Ground-state energy in the plane of matter with the softened repulsion 1/(r² + 1)³

Identical classical particles lie in the plane at mean density 1, with the pair energy v(r) = 1/(r² + 1)³. Bound e₀, the infimum of the energy per particle e over all periodic configurations, with any cell and any number of particles in it.

Bounds are rounded outwards (lower ones down, upper ones up). Gaps come from the printed bounds.

The potential is a mixture of Gaussians, v = ∫ exp(−τr²) dμ with dμ = τ² exp(−τ) dτ/Γ(3). Each is positive and has a positive transform, so it contributes at least the larger of 0 and [(π/τ) − 1]/2. So split v at τ = π into the narrow part s and the wide part w, with ŵ(k) = ∫₀^π (π/τ) exp(−π²k²/τ) dμ. Poisson summation gives
e = b + ½ Σ n s(r) + ½ Σ m ŵ(k),
where n is the mean number of partners at distance r, m ≥ 0 is the Bragg intensity at |k| > 0 (1 for each reciprocal vector of a lattice), and transforms use exp(−2πik·x). Both sums are nonnegative, as in Onsager's argument, so e₀ ≥ b = [ŵ(0) − w(0)]/2 ≈ (1.289664 − 0.607773)/2, which rounds down to 0.340945.

Crystals, with both sums taken over all shells and their tails bounded:
crystal | first two r (n) | ½ Σ n s | first two k (m) | ½ Σ m ŵ | e, at most
triangular | 1.075 (6), 1.861 (6) | 0.01057 | 1.075 (6), 1.861 (6) | 0.01368 | 0.36520
square | 1 (4), 1.414 (4) | 0.012944 | 1 (4), 1.414 (4) | 0.017185 | 0.37108
honeycomb | 0.877 (3), 1.52 (6) | 0.023101 | 0.76 (1.5), 1.316 (6) | 0.038654 | 0.40271
kagome | 0.931 (4), 1.612 (4) | 0.021098 | 0.62 (0.67), 1.075 (0.67) | 0.044886 | 0.40693
Carried to more digits, the first has e ≤ 0.36519444573.

The sums can't both be small. For any radial Schwartz function g, Σ n g(r) − Σ m ĝ(k) = ĝ(0) − g(0), so g ≤ s and ĝ ≥ −ŵ give Cohn and Kumar's bound e₀ ≥ b + [ĝ(0) − g(0)]/2. One shell, the same in r and k, satisfies this identity for every cubic in x = πr² times e⁻ˣ if 2x² − 9x + 6 = 0 and n = m = eˣ/(2x − 1). The larger root is x = 3.686, so r = 1.0832 and n = 6.260. A cubic can thus gain at most (6.260/2)(0.003286 + 0.004239), which rounds up to 0.0236. With x = πr² and y = πk², the transform takes x, x², x³ times e⁻ˣ to 1 − y, 2 − 4y + y², 6 − 18y + 9y² − y³ times e⁻ʸ. So
g = (−0.0517 + 0.0214x + 0.0355x² − 0.00756x³) e⁻ˣ has
ĝ = (−0.00466 − 0.02732y − 0.03254y² + 0.00756y³) e⁻ʸ.
Interval arithmetic proves both inequalities for this pair, which gains 0.02352: e₀ ≥ 0.36446.

Optimized polynomials, verified in the same way. Gaps are relative to the upper bound. The shells (uncertified) are the first with a weight over 0.001 in the relaxed optimum, the cheapest n, m ≥ 0 that obey Poisson's formula to that degree. No configuration need have them.
degree | r (n) | k (m) | lower bound | gap | seconds
3 | 1.083 (6.26) | 1.083 (6.26) | 0.364497 | 0.19% | 0.04
7 | 1.076 (6.03), 1.92 (9.31) | 1.075 (6.03), 1.92 (9.31) | 0.3651255 | 0.019% | 0.06
11 | 1.075 (6.01), 1.884 (7.32) | 1.075 (6.01), 1.884 (7.32) | 0.3651736 | 0.0057% | 0.1
19 | 1.075 (6), 1.861 (6) | 1.075 (6), 1.861 (6) | 0.365194401 | 1.2×10⁻⁵% | 0.1
31 | 1.075 (6), 1.861 (6) | 1.075 (6), 1.861 (6) | 0.36519444561 | 3.3×10⁻⁸% | 0.3
So 0.36519444561 ≤ e₀ ≤ 0.36519444573.

With the g of degree 31, Σ n (s − g) is at most twice the gap of 1.2×10⁻¹⁰ in any configuration at least as good as the best crystal here. For r ≤ 0.85, s − g ≥ 0.0085, so a particle averages at most 2.9×10⁻⁸ partners there, where an ideal gas has 2.3. For r ≤ 0.95, s − g ≥ 0.0018, so a particle averages at most 1.4×10⁻⁷ partners there, where an ideal gas has 2.8. For 1.25 ≤ r ≤ 1.55, s − g ≥ 0.00037, so a particle averages at most 6.5×10⁻⁷ partners there, where an ideal gas has 2.6.